Rotating before bounding: an Ising model with Dzyaloshinskii–Moriya terms on an open chain of three sites

Each site has a spin ½ with Pauli matrices X, Y, Z, and a string is a product of these. Enclose the lowest eigenvalue E₀ of
  (a) H = Z₁Z₂ + Z₂Z₃ + X₁Z₂ − Z₁X₂ + X₂Z₃ − Z₂X₃
  (b) H = −2Z₁Z₂ − 2Z₂Z₃ + X₁Z₂ − Z₁X₂ + X₂Z₃ − Z₂X₃

Bounds, including intermediate ones, are rounded outwards (lower ones down, upper ones up). Percentages come from the rounded numbers as printed.

(a) A sum Σ aP of mutually anticommuting strings squares to Σ a², so it is at least −√(Σ a²). Splitting the terms into such groups,
  −Z₁X₂ − Z₂X₃ + Z₂Z₃ ≥ −√(1 + 1 + 1) = −√3
  X₁Z₂ + Z₁Z₂ + X₂Z₃ ≥ −√(1 + 1 + 1) = −√3
and E₀ ≥ −2√3 ≥ −3.4642.

A unitary U = exp(iθG/2) keeps the spectrum but changes this bound, so G and θ can be chosen to improve it. A string P that anticommutes with G becomes U†PU = cP + i·sPG, where c = cos θ and s = sin θ. G = Y₂ with c = 0.6, s = −0.8 sends
  Z₁Z₂ → 0.6Z₁Z₂ − 0.8Z₁X₂, Z₂Z₃ → 0.6Z₂Z₃ − 0.8X₂Z₃, X₁Z₂ → 0.6X₁Z₂ − 0.8X₁X₂, −Z₁X₂ → −0.6Z₁X₂ − 0.8Z₁Z₂, X₂Z₃ → 0.6X₂Z₃ + 0.8Z₂Z₃, −Z₂X₃ → −0.6Z₂X₃ + 0.8X₂X₃
and gives H′ = −0.2Z₁Z₂ − 1.4Z₁X₂ + 1.4Z₂Z₃ − 0.2X₂Z₃ + 0.6X₁Z₂ − 0.8X₁X₂ − 0.6Z₂X₃ + 0.8X₂X₃.

Grouping again,
  −0.8X₁X₂ − 1.4Z₁X₂ − 0.6Z₂X₃ + 1.4Z₂Z₃ ≥ −2.219
  0.6X₁Z₂ − 0.2Z₁Z₂ + 0.8X₂X₃ − 0.2X₂Z₃ ≥ −1.04
so E₀ ≥ −3.259.

For an upper bound, use the original H and take the state (unnormalized, with Z = 1 on ↑):
  |↑↑↑⟩ + 5|↑↑↓⟩ − 7|↑↓↑⟩ + 6|↑↓↓⟩ − 4|↓↑↓⟩ − 3|↓↓↑⟩ + 2|↓↓↓⟩ on sites 1, 2 and 3, with ⟨X₁Z₂⟩ = −53/70, ⟨Z₁X₂⟩ = 31/70, ⟨Z₁Z₂⟩ = −31/70, ⟨X₂Z₃⟩ = ⟨Z₂Z₃⟩ = −29/70, ⟨Z₂X₃⟩ = 53/70
This gives ⟨H⟩ = −31/70 − 29/70 − 53/70 − 31/70 − 29/70 − 53/70 = −113/35 ≤ −3.2285.

Hence −3.259 ≤ E₀ ≤ −3.2285, a gap of 0.94% of the trial energy's depth below the spectrum's mean (at 0). Numerically (uncertified) E₀ ≈ −3.2361, so the lower bound has 75% of the slack.

(b) Grouping the terms,
  −Z₁X₂ − Z₂X₃ − 2Z₂Z₃ ≥ −√(1 + 1 + 4) = −√6
  X₁Z₂ − 2Z₁Z₂ + X₂Z₃ ≥ −√(1 + 4 + 1) = −√6
and E₀ ≥ −2√6 ≥ −4.8990.

G = Y₂ with c = 0.6, s = −0.8 sends
  −2Z₁Z₂ → −1.2Z₁Z₂ + 1.6Z₁X₂, −2Z₂Z₃ → −1.2Z₂Z₃ + 1.6X₂Z₃, X₁Z₂ → 0.6X₁Z₂ − 0.8X₁X₂, −Z₁X₂ → −0.6Z₁X₂ − 0.8Z₁Z₂, X₂Z₃ → 0.6X₂Z₃ + 0.8Z₂Z₃, −Z₂X₃ → −0.6Z₂X₃ + 0.8X₂X₃
and gives H′ = −2Z₁Z₂ + Z₁X₂ − 0.4Z₂Z₃ + 2.2X₂Z₃ + 0.6X₁Z₂ − 0.8X₁X₂ − 0.6Z₂X₃ + 0.8X₂X₃.

Grouping again,
  −0.8X₁X₂ + Z₁X₂ − 0.6Z₂X₃ − 0.4Z₂Z₃ ≥ −1.47
  0.6X₁Z₂ − 2Z₁Z₂ + 0.8X₂X₃ + 2.2X₂Z₃ ≥ −3.137
so E₀ ≥ −4.607.

For an upper bound, use the original H and take the state:
  7|↑↑↑⟩ + 2|↑↑↓⟩ + |↑↓↓⟩ − 2|↓↑↑⟩ + |↓↓↑⟩ on sites 1, 2 and 3, with ⟨X₁Z₂⟩ = −28/59, ⟨Z₁X₂⟩ = 8/59, ⟨Z₁Z₂⟩ = ⟨Z₂Z₃⟩ = 49/59, ⟨X₂Z₃⟩ = −8/59, ⟨Z₂X₃⟩ = 28/59
This gives ⟨H⟩ = −2·(49/59) − 2·(49/59) − 28/59 − 8/59 − 8/59 − 28/59 = −268/59 ≤ −4.5423.

Hence −4.607 ≤ E₀ ≤ −4.5423, a gap of 1.4% of the trial energy's depth below the spectrum's mean (at 0). Numerically E₀ ≈ −4.5765, so the upper bound has 53% of the slack.